Classical Heisenberg spins on the quartz net, with J₁, J₂, J₃ and J₄

The infinite quartz net has sites (1,0,0), (0,1,1), (1,1,2), repeated with periods (2,0,0), (0,2,0) and (0,0,3), with metric R² = 2x² + 2xy + 2y² + z². Each site has a classical unit vector S in three dimensions, and H = Σ J Sᵢ·Sⱼ, counting each pair once, with couplings labelled by symmetry class.

class | R² | example | pairs per site
1 | 3 | (1,0,0) to (0,1,1) | 2
2 | 6 | (1,0,0) to (1,1,2) | 2
3 | 7 | (−1,0,0) to (0,1,1) | 2
4 | 8 | (1,0,0) to (1,2,0), ends share 1 class-1 neighbour | 2

Bound the ground-state energy per site, E₀, for (J₁, J₂, J₃, J₄) = (8, 3, 5, 4), (8, −3, −7, −2), (−5, 3, 1, 1) and (10, 10, 6, 9).

Lower bounds given as decimals are rounded down. Gaps come from the printed bounds.

The Luttinger–Tisza method relaxes |S| = 1 on every site to ⟨|S|²⟩ = 1 on average. The energy is then a quadratic form in Fourier modes, so E₀ ≥ min λ(k), where λ is the lowest eigenvalue of Λ = ½ Σ J e^(ik·r), summed over the separations r from one sublattice to another. Here k·r = ux + vy + wz, and the sublattices are those of (1,0,0), (0,1,1) and (1,1,2). The nonzero upper entries are
Λ₁₁ = J₄(cos(2u−2v) + cos 2v)
Λ₁₂ = (1/2)J₁(e^(i(u−v+w)) + e^(i(−u+v+w))) + (1/2)J₂(e^(i(u−v−2w)) + e^(i(−u+v−2w))) + (1/2)J₃(e^(i(u+v+w)) + e^(i(−u−v+w)))
Λ₁₃ = (1/2)J₁(e^(i(v−w)) + e^(i(−v−w))) + (1/2)J₂(e^(i(v+2w)) + e^(i(−v+2w))) + (1/2)J₃(e^(i(2u−v−w)) + e^(i(−2u+v−w)))
Λ₂₂ = J₄(cos 2u + cos(2u−2v))
Λ₂₃ = (1/2)J₁(e^(i(u+w)) + e^(i(−u+w))) + (1/2)J₂(e^(i(u−2w)) + e^(i(−u−2w))) + (1/2)J₃(e^(i(u−2v+w)) + e^(i(−u+2v+w)))
Λ₃₃ = J₄(cos 2u + cos 2v)

Symmetric points of the zone, with some exact eigenvalues, are:
k₁ = (0°, 0°, 0°): 2J₄ − J₁ − J₂ − J₃ (×2), 2J₁ + 2J₂ + 2J₃ + 2J₄
k₂ = (0°, 0°, 60°): 2J₂ + 2J₄ − 2J₁ − 2J₃, J₁ − J₂ + J₃ + 2J₄ (×2)
k₃ = (90°, 0°, 0°): −2J₄, J₃ − J₁ − J₂, J₁ + J₂ − J₃
k₄ = (−60°, 60°, 0°): (J₁ + J₂ − 2J₃ − 2J₄)/2 (×2), 2J₃ − J₁ − J₂ − J₄
k₅ = (90°, 0°, 60°): −2J₄, J₁ − J₂ − J₃, J₂ + J₃ − J₁
k₆ = (−60°, 60°, 60°): J₁ − J₂ − 2J₃ − J₄, (J₂ + 2J₃ − J₁ − 2J₄)/2 (×2)

For (8, 3, 5, 4), in terms of each class's mean C = ⟨Sᵢ·Sⱼ⟩, the energy per site is E = 16C₁ + 6C₂ + 10C₃ + 8C₄ ≥ −40. A squared sum of the spins a, b, c, … of a cluster is never negative, and averaging it over the cluster's symmetry images constrains these means. Brackets give the classes of its pairs. Elaborate squares can do better than simple ones, but are listed only where they match the best bound from λ.
On the tetrahedron a (1,0,0), b (1,2,0), c (0,1,1), d (2,1,1) [ac, bd in class 1; ad, bc in 3; ab, cd in 4], ⟨|a + b + c + d|²⟩ = 4 + 4C₁ + 4C₃ + 4C₄, so L₁ = 1 + C₁ + C₃ + C₄ ≥ 0.
On the tetrahedron a (1,1,−1), b (1,0,0), c (1,2,0), d (0,1,1) [ab, ac, bd in 1; ad in 2; cd in 3; bc in 4], ⟨|a + b + c + d|²⟩ = 4 + 6C₁ + 2C₂ + 2C₃ + 2C₄, so L₂ = 2 + 3C₁ + C₂ + C₃ + C₄ ≥ 0.
On a (−1,0,0), b (1,0,0), c (0,1,1), d (1,−1,2), e (−1,1,2), f (1,0,3) [bc, ce, df in 1; ae, bd, cf in 2; ac, cd, ef in 3; ab, de in a further class 4′, with R² = 8; bf in a further class 5, with R² = 9; ad, be in a further class 6, with R² = 10; af in a further class 8′, with R² = 17], ⟨|a − b + c + d + e + f|²⟩ = 6 + 2C₁ + 2C₂ + 6C₃ − 2C₅ + 2C₈′, so 3 + C₁ + C₂ + 3C₃ − C₅ + C₈′ ≥ 0. On a (1,1,−1), b (1,0,0), c (1,2,0), d (0,1,1), e (2,1,1), f (1,1,2) [ab, ac, bd, ce, df, ef in 1; ad, ae, bf, cf in 2; be, cd in 3; bc, de in 4; af in 5], ⟨|a + 2b + 2c + 2d + 2e + f|²⟩ = 18 + 32C₁ + 16C₂ + 16C₃ + 16C₄ + 2C₅, so 9 + 16C₁ + 8C₂ + 8C₃ + 8C₄ + C₅ ≥ 0. On a (1,0,0), b (0,−1,1), c (0,1,1), d (1,−1,2), e (1,1,2), f (−1,0,3), g (1,0,3) [ac, bd, ce, dg, eg in 1; ad, ae, bf, cg in 2; ab, cd, df in 3; de in 4; bc, fg in 4′; ag in 5; bg, cf in 6; be, ef in a further class 7, with R² = 15; af in 8′], ⟨|c + 2d + e + f + g − a − b|²⟩ = 10 + 2C₁ − 6C₂ + 10C₃ + 4C₄ − 2C₅ − 2C₈′, so 5 + C₁ − 3C₂ + 5C₃ + 2C₄ − C₅ − C₈′ ≥ 0. Adding these three with weights 1, 2 and 1 cancels C₅ and C₈′ and leaves 26 + 34C₁ + 14C₂ + 24C₃ + 18C₄ ≥ 0, or L₃ = 13 + 17C₁ + 7C₂ + 12C₃ + 9C₄ ≥ 0. So E + 12 = (2/3)L₁ + (4/3)L₂ + (2/3)L₃ ≥ 0.
In floating point, λ = −8, −12, −8, −5, −8, −9 at the symmetric points. The least found is −12, at k₂.
Collinear spins at azimuth k·r + φ on the site at r (one φ for each sublattice), with k = (0°, 0°, 60°), φ = (0°, 120°, −120°), all at polar angle 90° (as whenever none is given), have C = (−1, 1, −1, 1) and E = −12. So E₀ = −12. Relative to the size of the upper bound, the gaps were 233% (bonds) and 0 (squares). The lower bound used only ⟨|S|²⟩ = 1, so it holds for every mode. The uniform mode has eigenvalue 40, so at magnetization M, E ≥ −12 + 52M², and a field h ≥ 104, which adds −hM, saturates the spins.

For (8, −3, −7, −2), E = 16C₁ − 6C₂ − 14C₃ − 4C₄ ≥ −40.
On (1,0,0), (−1,2,0), (0,1,1) [ac, bc in 1; ab in 4], L₄ = ⟨|a + b + c|²⟩ = 3 + 4C₁ + 2C₄ ≥ 0.
On (1,0,0), (0,1,1), (1,−1,2) [ab in 1; ac in 2; bc in 3], L₅ = ⟨|a + b − c|²⟩ = 3 + 2C₁ − 2C₂ − 2C₃ ≥ 0.
On the sites of L₂, L₆ = ⟨|a + b + 2c − d|²⟩ = 7 + 4C₁ − 2C₂ − 4C₃ + 4C₄ ≥ 0.
On the sites of L₁, ⟨|a − b + c − d|²⟩ = 4 + 4C₁ − 4C₃ − 4C₄, so L₇ = 1 + C₁ − C₃ − C₄ ≥ 0. So E + 39/2 = (1/2)L₄ + (5/2)L₅ + (1/2)L₆ + 7L₇ ≥ 0.
Here λ = −8, −12, −12, −17, −18, −21/2 at the symmetric points. The least found is −18, at k₅. A grid of N steps along each reciprocal period misses at most B(2π/N)²/8, where B sums bounds on Λ's second derivatives in those phases. With B = 33, the grids N = 8, 64, 8192 (refined only where needed, in interval arithmetic) each have the least λ = −18, and so prove E₀ ≥ −20.6, −18.040, −18.0001, in 0.3 s.
Coplanar spins with k = (120°, 60°, 0°), φ = (0°, 180°, 180°) have C = (−1/2, −1/2, 1, −1/2) and E = −17. Noncoplanar spins, optimized in the 24-site cell with periods (4,0,0), (0,4,0), (0,0,6) (directions not listed), have C = (−1/2, 1/2, 1/2, 0) and E = −18. So −18.0001 ≤ E₀ ≤ −18. The gaps were 122% (bonds), 8.3% (squares) and 0.00056% (Luttinger–Tisza, all from the grid and rounding).

For (−5, 3, 1, 1), E = −10C₁ + 6C₂ + 2C₃ + 2C₄ ≥ −20.
On the sites of L₄, L₈ = ⟨|a + b − c|²⟩ = 3 − 4C₁ + 2C₄ ≥ 0.
On (1,0,0), (0,1,1), (1,1,2) [ab, bc in 1; ac in 2], L₉ = ⟨|a − b + c|²⟩ = 3 − 4C₁ + 2C₂ ≥ 0.
On (1,0,0), (1,2,0), (1,1,2) [ac, bc in 2; ab in 4], L₁₀ = ⟨|a + b + c|²⟩ = 3 + 4C₂ + 2C₄ ≥ 0. So E + 11 = (1/2)L₈ + 2L₉ + (1/2)L₁₀ + 2(1 + C₃) ≥ 0.
Here λ = 0, −5, −3, −3, −9, −11 at the symmetric points. The least found is −11, at k₆.
Coplanar spins with k = (60°, −60°, 60°), φ = (0°, 120°, 60°) have C = (1/2, −1/2, −1, −1/2) and E = −11. So E₀ = −11. The gaps were 82% (bonds) and 0 (squares).

For (10, 10, 6, 9), E = 20C₁ + 20C₂ + 12C₃ + 18C₄ ≥ −70.
On a (1,0,0), b (1,2,0), c (0,1,1), d (2,1,1), e (1,1,2) [ac, bd, ce, de in 1; ae, be in 2; ad, bc in 3; ab, cd in 4], L₁₁ = ⟨|a + b + c + d + e|²⟩ = 5 + 8C₁ + 4C₂ + 4C₃ + 4C₄ ≥ 0. So E + 23 = 4L₁ + 3L₁₀ + 2L₁₁ ≥ 0.
Here λ = −8, 6, −18, −17, −18, −21 at the symmetric points. The least found is −21, at k₆. With B = 670/9, the grids N = 8, 64, 8192 have the least λ = −20.3874, −20.9877, −21.0000, and so prove E₀ ≥ −26.2, −21.078, −21.0001, in 0.3 s.
Coplanar spins with k = (60°, −60°, 60°), φ = (0°, 120°, 60°) have C = (1/2, −1/2, −1, −1/2) and E = −21. So −21.0001 ≤ E₀ ≤ −21. The gaps were 233% (bonds), 9.5% (squares) and 0.00048% (Luttinger–Tisza, all from the grid and rounding).